Replacing the long-range repulsion in a 10-dot piece of the triangular lattice by a short-range lower bound

The dots, with one orbital each, lie on a triangular grid:

   1
 2   3   4   5
       6   7   8
         9  10

The 17 nearest-neighbour bonds are 1–2–3–4–5, 6–7–8, 9–10, 1–3, 3–6, 4–6, 4–7, 5–7, 5–8, 6–9, 7–9, 7–10 and 8–10. The Hamiltonian is H = −t Σ hᵢⱼ + U Σ nᵢ↑nᵢ↓ + Σ Vᵢⱼnᵢnⱼ, where hᵢⱼ = Σσ (c†ᵢσ cⱼσ + h.c.) hops along a bond. Here t = 1 and U = 6, so energies are in units of t. The last sum has each pair of dots once. At r spacings apart, Vᵢⱼ is 1.6/r rounded to 0.01.

E₀ is the lowest energy of this finite extended Hubbard model with four electrons. How much of the repulsion can a short-range model keep, while staying below it as an operator?

Bounds are rounded outwards (lower ones down, upper ones up), and the uniform repulsion W is rounded down. Errors come from the printed numbers.

Up to one-body terms the repulsion is ½Σᵢⱼ Vᵢⱼnᵢnⱼ, with Vᵢᵢ = U. Its rows for inequivalent dots are:
dot 1: 6.00, 1.60, 1.60, 0.92, 0.60, 0.80, 0.60, 0.46, 0.53, 0.44
dot 3: 1.60, 1.60, 6.00, 1.60, 0.80, 1.60, 0.92, 0.60, 0.80, 0.60
dot 4: 0.92, 0.80, 1.60, 6.00, 1.60, 1.60, 1.60, 0.92, 0.92, 0.80
dot 5: 0.60, 0.53, 0.80, 1.60, 6.00, 0.92, 1.60, 1.60, 0.80, 0.92
dot 7: 0.60, 0.60, 0.92, 1.60, 1.60, 1.60, 6.00, 1.60, 1.60, 1.60
dot 8: 0.46, 0.44, 0.60, 0.92, 1.60, 0.80, 1.60, 6.00, 0.92, 1.60

Put xᵢ = nᵢ − ρᵢ, with ρ = (0.53, 0.53, 0.56, 0.29, 0.27, 0.29, 0.46, 0.4, 0.27, 0.4) rounded from the symmetry-averaged density of H's numerical ground state and adjusted so that Σxᵢ = 0; all eigenvalues below are on such neutral vectors. If V − W is positive semidefinite on them, dropping ½x·(V − W)x can only lower the energy. This is Onsager's argument, and it leaves the repulsion W and a one-body potential. The simpler model's ground state, tried in the full H, also gives an upper bound. A uniform on-site W can be as large as V's least eigenvalue, 3.837, whose charge pattern is (0.05, −0.05, 0.00, −0.41, 0.40, 0.41, 0.00, −0.40, −0.40, 0.40). With W = 3.83, the dropped term's mean in H's numerical ground state is spread over V's eigenvectors as follows.

eigenvalue v | ⟨x²⟩ along it | ½(v − 3.83)⟨x²⟩
3.837 | 0.3095 | 0.001
3.849 | 0.3849 | 0.004
4.113 | 0.3575 | 0.051
4.247 | 0.3360 | 0.070
4.428 | 0.4031 | 0.121
4.445 | 0.3056 | 0.094
5.773 | 0.2150 | 0.209
5.889 | 0.2253 | 0.232
7.912 | 0.0919 | 0.188

A small semidefinite program then chooses, for each of two ranges, a W that is positive semidefinite on neutral vectors and makes that mean nearly least, and V − W ⪰ 0 is checked exactly after rounding. The table has one entry of each symmetry class where some W isn't 0.

dot or pair | V | W on-site | W up to one bond
1 | 6.00 | 4.35 | 5.44
3 | 6.00 | 3.87 | 4.61
4 | 6.00 | 3.54 | 4.63
5 | 6.00 | 3.98 | 5.06
7 | 6.00 | 3.98 | 5.20
8 | 6.00 | 3.84 | 4.93
1–2 | 1.60 | 0 | 1.12
1–3 | 1.60 | 0 | 0.71
3–4 | 1.60 | 0 | 0.37
4–5 | 1.60 | 0 | 0.62
4–6 | 1.60 | 0 | 0.53
4–7 | 1.60 | 0 | 0.62
5–7 | 1.60 | 0 | 0.81
5–8 | 1.60 | 0 | 0.73
7–8 | 1.60 | 0 | 0.84
8–10 | 1.60 | 0 | 0.64

Each interacting model's energy is certified by Cholesky factorization in every spin sector, in about 0.3 s. The best determinant found, which breaks spin symmetry with |n↑ − n↓| up to 0.29, gives −4.143, which is 0.703 above the last row's upper bound. Errors are measured from that bound, as shares of this correlation energy.

W | largest eigenvalue of V − W | dropped term's mean in H's state | Σ⟨nᵢ↑nᵢ↓⟩ in the simpler model | E₀ ≥ | E₀ ≤ | lower bound's error
none (Hartree) | 7.91 | 6.002 | 0.41 | −11.506 | −3.643 | 947%
uniform on-site | 4.08 | 0.970 | 0.19 | −5.863 | −4.787 | 145%
on-site | 3.84 | 0.817 | 0.19 | −5.716 | −4.780 | 124%
up to one bond | 1.20 | 0.187 | 0.17 | −5.037 | −4.842 | 27%
all of V | 0.00 | 0.000 | 0.17 | −4.847 | −4.846 | –

Cutting V off in the fluctuations x, while keeping the one-body potential, isn't safe. Taking U alone or U and the bonds' Vᵢⱼ as W leaves least eigenvalues of −2.16 and −2.13 in V − W, and gives energies of about −3.024 and −4.677, both above E₀.